Three charges in a plane, odd under reflection: a lower bound from the local energy, built term by term

Particles 1, 2 and 3 move in the xy plane with masses 1, 1 and 0.5 and charges −1, −1 and 4, and their centre of mass is at rest. The distances of 1 and 2 from 3 are a and b, and from each other u. Throughout, ∇² stands for Σ∇ᵢ²/mᵢ and ∇f·∇g for Σ∇ᵢf·∇ᵢg/mᵢ, summed over the moving particles. E is the lowest level with orbital angular momentum 0 whose spatial wave function is odd under y → −y. In units with ħ = 1, in which the Coulomb energy of unit charges at unit distance is 1,
  H = −∇²/2 + V, with V = −4/a − 4/b + 1/u.
A large variational calculation gives E ≈ −2.17174 (computed), and the continuum for this symmetry starts at −32/27 (the symmetry rules out s orbitals). The task is to prove a lower bound without a basis set.

Use Hylleraas's coordinates s = a + b, t = a − b and u. Let p = ab, and let c = (a² + b² − u²)/(2ab) be the cosine of the angle at 3. So V = 1/u − 4s/p, and the configurations are |t| ≤ u ≤ s. The Cartesian coordinates x₁, y₁, x₂, y₂ are measured from 3. The lowest state is unique and has no nodes beyond those that its symmetry forces, so it is χ times a function of s, t and u that is even in t, where χ = x₁y₂ − y₁x₂. As ∇²χ = 0, ∇²(χf) = χΔf, where Δf = ∇²f + 2∇χ·∇f/χ. Then
  |∇s|² = 6 + 4c, |∇t|² = 6 − 4c, |∇u|² = 2, ∇s·∇t = 0, ∇s·∇u = s(1 − c)/u, ∇t·∇u = t(1 + c)/u, Δs = 9s/p, Δt = −9t/p, Δu = 6/u.

The local energy of φ = χ exp(−S) is
  W = Hφ/φ = V + ΔS/2 − |∇S|²/2.
For any state ψ of this form, integration by parts gives ⟨ψ|H − W|ψ⟩ = ∫|∇ψ − ψ∇φ/φ|²/2 ≥ 0, so E ≥ inf W (Barta's inequality). Here S must be finite inside the region. It may have cusps, but no kink across a surface, which would add a delta function to W. W is concave in the coefficients of S, so optimizing them is a convex problem with one constraint for each configuration, and only a few constraints are active. Adding a multiple of f to S changes W at the rate Δf/2 − ∇S·∇f. It can raise the best bound by at most its coefficient times the sum of these rates, weighted by the active constraints' Lagrange multipliers. Limits are for ε → 0⁺. Where W diverges, the constraint is that its leading coefficient is not negative, and the rates are those of that coefficient. The rates use the printed coefficients. Multipliers and optimized values are only computed. The multipliers add up to 1, apart from those where W diverges, and negligible ones are left out. “Proved” means that W ≥ the bound, with its denominators cleared, was verified rigorously for all configurations by Bernstein subdivision. Proved bounds are rounded down, and the gaps and their percentages come from the bounds and E as printed.

Start with S = αs + βu, for which
  W = (3β + 1)/u − 3α² − β² − αβs(1 − c)/u + (9α − 8)s/(2p) − 2α²c.
With β = 0 and α = 0.89, E ≥ −3.97 is proved, which leaves a gap of 1.8 to the computed E.
At the optimum, the active constraints are:
  (1) s = 2/ε, t = 1/ε, u = 1/ε (both far away, in line on the same side of 3): W → −5α² − β², multiplier 1
  (2) s = 2 + ε, t = 2, u = 2 (particle 2 at 3, in line on the same side of 3): εW → 9α − 8, multiplier 0.99

Each new term comes from a scan of simple ones, with constants sized from the variational wave function. Every candidate in turn is added, with all the coefficients roughly optimized, and one is picked by how much of the gap it closes, with a penalty for a long Δf. The other candidates shown are sampled afterwards, favouring those that gain, but leaving out any that beat it or nearly tie. Pairs of the candidates shown are tried too, though some may be skipped. A pair is kept only if it looks clearly better than those tried that include the term picked and have no tiny coefficient. The search also tries dropping a term that it added earlier, or changing any constant in it. These tries are reported only when they are adopted.

Round 1. About 90 candidates are tried for a term γf, including these:
  f = t⁴/(2 + s)⁴, Δf = 24t²(3 − 2c)/(2 + s)⁴ − 36t⁴/(p(2 + s)⁴) − 36st⁴/(p(2 + s)⁵) + 40t⁴(3 + 2c)/(2 + s)⁶.
  f = t²/s, Δf = 4(3 − 2c)/s + 4t²(3 + 2c)/s³ − 27t²/(sp).
  f = t⁴/(10 + s)⁴, Δf = 24t²(3 − 2c)/(10 + s)⁴ − 36t⁴/(p(10 + s)⁴) − 36st⁴/(p(10 + s)⁵) + 40t⁴(3 + 2c)/(10 + s)⁶.
  f = ln(5 + a) + ln(5 + b), Δf = 9/(a(5 + a)) − 3/(5 + a)² + 9/(b(5 + b)) − 3/(5 + b)².
With all the coefficients optimized again:
  f | rates at (1), (2) | weighted sum | best γ | bound
  t⁴/(2 + s)⁴ | 0, −1.7 | −1.7 | no gain (meaning under about 1% of what is left to gain)
  t²/s | 2.2, −27 | −25 | −0.039 | −3.47
  t⁴/(10 + s)⁴ | 0, −0.016 | −0.016 | no gain
  ln(5 + a) + ln(5 + b) | 0, 1.8 | 1.8 | 6.3 | −2.64
Keep ln(5 + a) + ln(5 + b), so that S = αs + βu + γ(ln(5 + a) + ln(5 + b)).
With γ = 6, β = 0.5 and α = −0.16, E ≥ −2.65 is proved, which leaves a gap of 0.48.
At the optimum, the active constraint is:
  (1) s = 3.73, t = 1.86, u = 2.36 (53° apart as seen from 3): multiplier 1

Round 2. About 90 candidates are tried for a term δf, including these:
  f = t²/(5 + s), Δf = 4(3 − 2c)/(5 + s) − 18t²/(p(5 + s)) − 9st²/(p(5 + s)²) + 4t²(3 + 2c)/(5 + s)³.
  f = u²/(3 + u), Δf = 16/(3 + u) − 14u/(3 + u)² + 4u²/(3 + u)³.
  f = u²/(2 + s)³, Δf = 16/(2 + s)³ + 12s(c − 1)/(2 + s)⁴ − 27su²/(p(2 + s)⁴) + 24u²(3 + 2c)/(2 + s)⁵.
  f = t²/(s + u), Δf = 4(3 − 2c)/(s + u) − 18t²/(p(s + u)) − 2t²(5 + 2c)/(u(s + u)²) − 9st²/(p(s + u)²) + 4st²(1 − c)/(u(s + u)³) + 8t²(2 + c)/(s + u)³.
  f = t²/(1 + u), Δf = 4(3 − 2c)/(1 + u) − 18t²/(p(1 + u)) − 2t²(5 + 2c)/(u(1 + u)²) + 4t²/(1 + u)³.
  f = t⁴/s³, Δf = 24t²(3 − 2c)/s³ + 24t⁴(3 + 2c)/s⁵ − 63t⁴/(s³p).
  f = ln(10 + s² + t²), Δf = 8(120 + 7s² + 7t² + 4u²)/(10 + s² + t²)².
With all the coefficients optimized again:
  f | rate at (1) | best δ | bound
  t²/(5 + s) | −0.99 | −0.19 | −2.49
  u²/(3 + u) | 0.087 | 0.60 | −2.60
  u²/(2 + s)³ | 0.047 | 3.8 | −2.49
  t²/(s + u) | −1.4 | −0.16 | −2.44
  t²/(1 + u) | −2.9 | −0.066 | −2.48
  t⁴/s³ | 0.60 | 0.011 | −2.64
  ln(10 + s² + t²) | −0.37 | −0.42 | −2.53
Some of their pairs, including the one that looked best, as δf + ηg:
  f | g | best δ, η | bound
  t²/(5 + s) | t²/(1 + u) | 0.057, −0.086 | −2.47
  u²/(3 + u) | t²/(s + u) | 1.0, −0.12 | −2.40
  u²/(3 + u) | ln(10 + s² + t²) | 1.0, −0.40 | −2.41
  u²/(3 + u) | t²/(1 + u) | 0.96, −0.075 | −2.36
Keep u²/(3 + u) and t²/(1 + u), so that S = αs + βu + γ(ln(5 + a) + ln(5 + b)) + δu²/(3 + u) + ηt²/(1 + u).
With η = −0.07, δ = 0.96, γ = 3.2, β = −0.31 and α = 0.25, E ≥ −2.366 is proved, which leaves a gap of 0.19.
At the optimum, the active constraints are:
  (1) s = 4.11, t = 1.39, u = 2.55 (67° apart as seen from 3): multiplier 0.99
  (2) s = 0.7, t = 0.2, u = 0.2 (in line on the same side of 3): multiplier 0.01
  (3) s = ε + ε², t = ε, u = ε (both at 3, in line on the same side of 3): ε²W → 9α + 9γ/5 − 8, multiplier 0.06

Round 3. About 80 candidates are tried for a term ζf, including these:
  f = t²/(5 + s)³, Δf = 4(3 − 2c)/(5 + s)³ − 18t²/(p(5 + s)³) − 27st²/(p(5 + s)⁴) + 24t²(3 + 2c)/(5 + s)⁵.
  f = ln(3 + u²), Δf = 16/(3 + u²) − 8u²/(3 + u²)².
  f = ln(1 + a) + ln(1 + b), Δf = 9/(a(1 + a)) − 3/(1 + a)² + 9/(b(1 + b)) − 3/(1 + b)².
  f = u²/(2 + s)², Δf = 16/(2 + s)² + 8s(c − 1)/(2 + s)³ − 18su²/(p(2 + s)³) + 12u²(3 + 2c)/(2 + s)⁴.
  f = st²/(s² + t²), Δf = 4s(s⁶ − 30s⁴t² + 4s⁴u² − 19s²t⁴ − 16s²t²u² + 12t⁶ + 12t⁴u²)/((s² + t²)³(s² − t²)).
  f = 1/(2 + s + u), Δf = −6/(u(2 + s + u)²) − 9s/(p(2 + s + u)²) + 8(2 + c)/(2 + s + u)³ + 4s(1 − c)/(u(2 + s + u)³).
With all the coefficients optimized again:
  f | rates at (1), (2), (3) | weighted sum | best ζ | bound
  t²/(5 + s)³ | 0.0024, −0.0073, 0 | 0.0023 | 7.2 | −2.348
  ln(3 + u²) | −0.19, 2.7, 0 | −0.16 | −0.058 | −2.356
  ln(1 + a) + ln(1 + b) | −0.53, 13, 9 | 0.15 | 0.15 | −2.344
  u²/(2 + s)² | 0.13, 1.1, 0 | 0.14 | 0.70 | −2.267
  st²/(s² + t²) | −0.15, −2.5, −4.5 | −0.44 | no gain
  1/(2 + s + u) | 0.031, −3.7, −2.3 | −0.14 | −1.3 | −2.314
Keep u²/(2 + s)², so that S = αs + βu + γ(ln(5 + a) + ln(5 + b)) + δu²/(3 + u) + ηt²/(1 + u) + ζu²/(2 + s)².
With ζ = 0.7, η = −0.075, δ = 0.83, γ = 2.5, β = −0.33 and α = 0.39, E ≥ −2.27 is proved, which leaves a gap of 0.098.
At the optimum, the active constraints are:
  (1) s = 4.17, t = 0.97, u = 2.33 (63° apart as seen from 3): multiplier 0.92
  (2) s = 3.9, t = 3.1, u = 3.9 (in line on opposite sides of 3): multiplier 0.08
  (3) s = 2 + ε, t = 0, u = ε (particles 1 and 2 together): εW → 3β + 1, multiplier 0.047
  (4) s = ε + ε², t = ε, u = ε (both at 3, in line on the same side of 3): ε²W → 9α + 9γ/5 − 8, multiplier 0.045

Round 4. About 80 candidates are tried for a term κf, including these:
  f = u³/(2 + s)³, Δf = 30u/(2 + s)³ + 18su(c − 1)/(2 + s)⁴ − 27su³/(p(2 + s)⁴) + 24u³(3 + 2c)/(2 + s)⁵.
  f = t²/(10 + s)², Δf = 4(3 − 2c)/(10 + s)² − 18t²/(p(10 + s)²) − 18st²/(p(10 + s)³) + 12t²(3 + 2c)/(10 + s)⁴.
  f = u², Δf = 16. It makes ε²W → −4κ² at s = 1/ε, t = 0, u = 1/ε, so κ = 0.
  f = t²/(10 + s)³, Δf = 4(3 − 2c)/(10 + s)³ − 18t²/(p(10 + s)³) − 27st²/(p(10 + s)⁴) + 24t²(3 + 2c)/(10 + s)⁵.
  f = ln(1 + a) + ln(1 + b).
  f = u²/(10 + u), Δf = 16/(10 + u) − 14u/(10 + u)² + 4u²/(10 + u)³.
With all the coefficients optimized again:
  f | rates at (1), (2), (3), (4) | weighted sum | best κ | bound
  u³/(2 + s)³ | 0.13, −1.9, 0, 0 | −0.032 | −0.40 | −2.261
  t²/(10 + s)² | 0.013, −0.28, 0, 0 | −0.010 | −1.8 | −2.259
  t²/(10 + s)³ | 0.00097, −0.023, 0, 0 | −0.00095 | −19 | −2.258
  ln(1 + a) + ln(1 + b) | −0.73, 5.9, 0, 9 | 0.21 | 0.14 | −2.244
  u²/(10 + u) | 0.098, −0.71, 0, 0 | 0.033 | 0.32 | −2.259
Keep ln(1 + a) + ln(1 + b), so that S = αs + βu + γ(ln(5 + a) + ln(5 + b)) + δu²/(3 + u) + ηt²/(1 + u) + ζu²/(2 + s)² + κ(ln(1 + a) + ln(1 + b)).
With κ = 0.14, ζ = 0.7, η = −0.09, δ = 0.8, γ = 1, β = −0.325 and α = 0.555, E ≥ −2.247 is proved, which leaves a gap of 0.075.
At the optimum, the active constraints are:
  (1) s = 5.6, t = 2.2, u = 3.4 (60° apart as seen from 3): multiplier 0.53
  (2) s = 2.98, t = 0, u = 1.6 (65° apart as seen from 3): multiplier 0.35
  (3) s = 3.3, t = 2.3, u = 3.3 (in line on opposite sides of 3): multiplier 0.1
  (4) s = 1.1, t = 0, u = 0.4 (43° apart as seen from 3): multiplier 0.02

Round 5. About 70 candidates are tried for a term νf, including these:
  f = ln(2 + s + u), Δf = 6/(u(2 + s + u)) + 9s/(p(2 + s + u)) − 4(2 + c)/(2 + s + u)² + 2s(c − 1)/(u(2 + s + u)²).
  f = t²/(10 + s)².
  f = s²/(10 + s), Δf = 4(3 + 2c)/(10 + s) + 18s²/(p(10 + s)) − 8s(3 + 2c)/(10 + s)² − 9s³/(p(10 + s)²) + 4s²(3 + 2c)/(10 + s)³.
  f = t²/(1 + t²), Δf = 4(3 − 2c)/(1 + t²) − 18t²/(p(1 + t²)) + 20t²(2c − 3)/(1 + t²)² + 18t⁴/(p(1 + t²)²) + 16t⁴(3 − 2c)/(1 + t²)³.
  f = su²/(20 + s² + t²).
  f = t²/(1 + u)², Δf = 4(3 − 2c)/(1 + u)² − 18t²/(p(1 + u)²) − 4t²(5 + 2c)/(u(1 + u)³) + 12t²/(1 + u)⁴.
  f = t²u/(2 + s)², Δf = 2t²(5 + 2c)/(u(2 + s)²) + 4u(3 − 2c)/(2 + s)² − 18t²u/(p(2 + s)²) + 4st²(c − 1)/(u(2 + s)³) − 18st²u/(p(2 + s)³) + 12t²u(3 + 2c)/(2 + s)⁴.
With all the coefficients optimized again:
  f | rates at (1), (2), (3), (4) | weighted sum | best ν | bound
  ln(2 + s + u) | −0.268, −0.0200, 0.747, 4.12 | 0.0081 | no gain
  t²/(10 + s)² | −0.0016, 0.026, −0.13, 0.025 | −0.0042 | −0.91 | −2.242
  s²/(10 + s) | −0.99, 0.41, 3.7, 2.4 | 0.037 | 0.063 | −2.243
  t²/(1 + t²) | −0.45, 4.3, −1.3, 3.1 | 1.2 | no gain
  su²/(20 + s² + t²) | −0.13, 0.30, 1.0, 0.47 | 0.15 | 0.19 | −2.224
  t²/(1 + u)² | −0.089, 0.64, −0.64, 1.6 | 0.14 | 0.063 | −2.238
  t²u/(2 + s)² | 0.17, 0.28, −4.2, 0.13 | −0.23 | −0.020 | −2.241
Keep su²/(20 + s² + t²), so that S = αs + βu + γ(ln(5 + a) + ln(5 + b)) + δu²/(3 + u) + ηt²/(1 + u) + ζu²/(2 + s)² + κ(ln(1 + a) + ln(1 + b)) + νsu²/(20 + s² + t²).
With ν = 0.19, κ = 0.16, ζ = 0.9, η = −0.082, δ = 0.57, γ = 0.54, β = −0.285 and α = 0.621, E ≥ −2.225 is proved, which leaves a gap of 0.053.
The search went further, but those steps are left out, as each gained little or was not proved.

In all, S = 0.621s − 0.285u + 0.54(ln(5 + a) + ln(5 + b)) + 0.57u²/(3 + u) − 0.082t²/(1 + u) + 0.9u²/(2 + s)² + 0.16(ln(1 + a) + ln(1 + b)) + 0.19su²/(20 + s² + t²)
gives E ≥ −2.225. The gap is 3.0% of the first one, and 5.4% of the binding energy. Optimized, all the terms give −2.224, and leaving out one that was added earlier would give:
  without ln(5 + a) + ln(5 + b): −2.250
  without u²/(3 + u): −2.270
  without t²/(1 + u): −2.42
  without u²/(2 + s)²: −2.342
  without ln(1 + a) + ln(1 + b): −2.249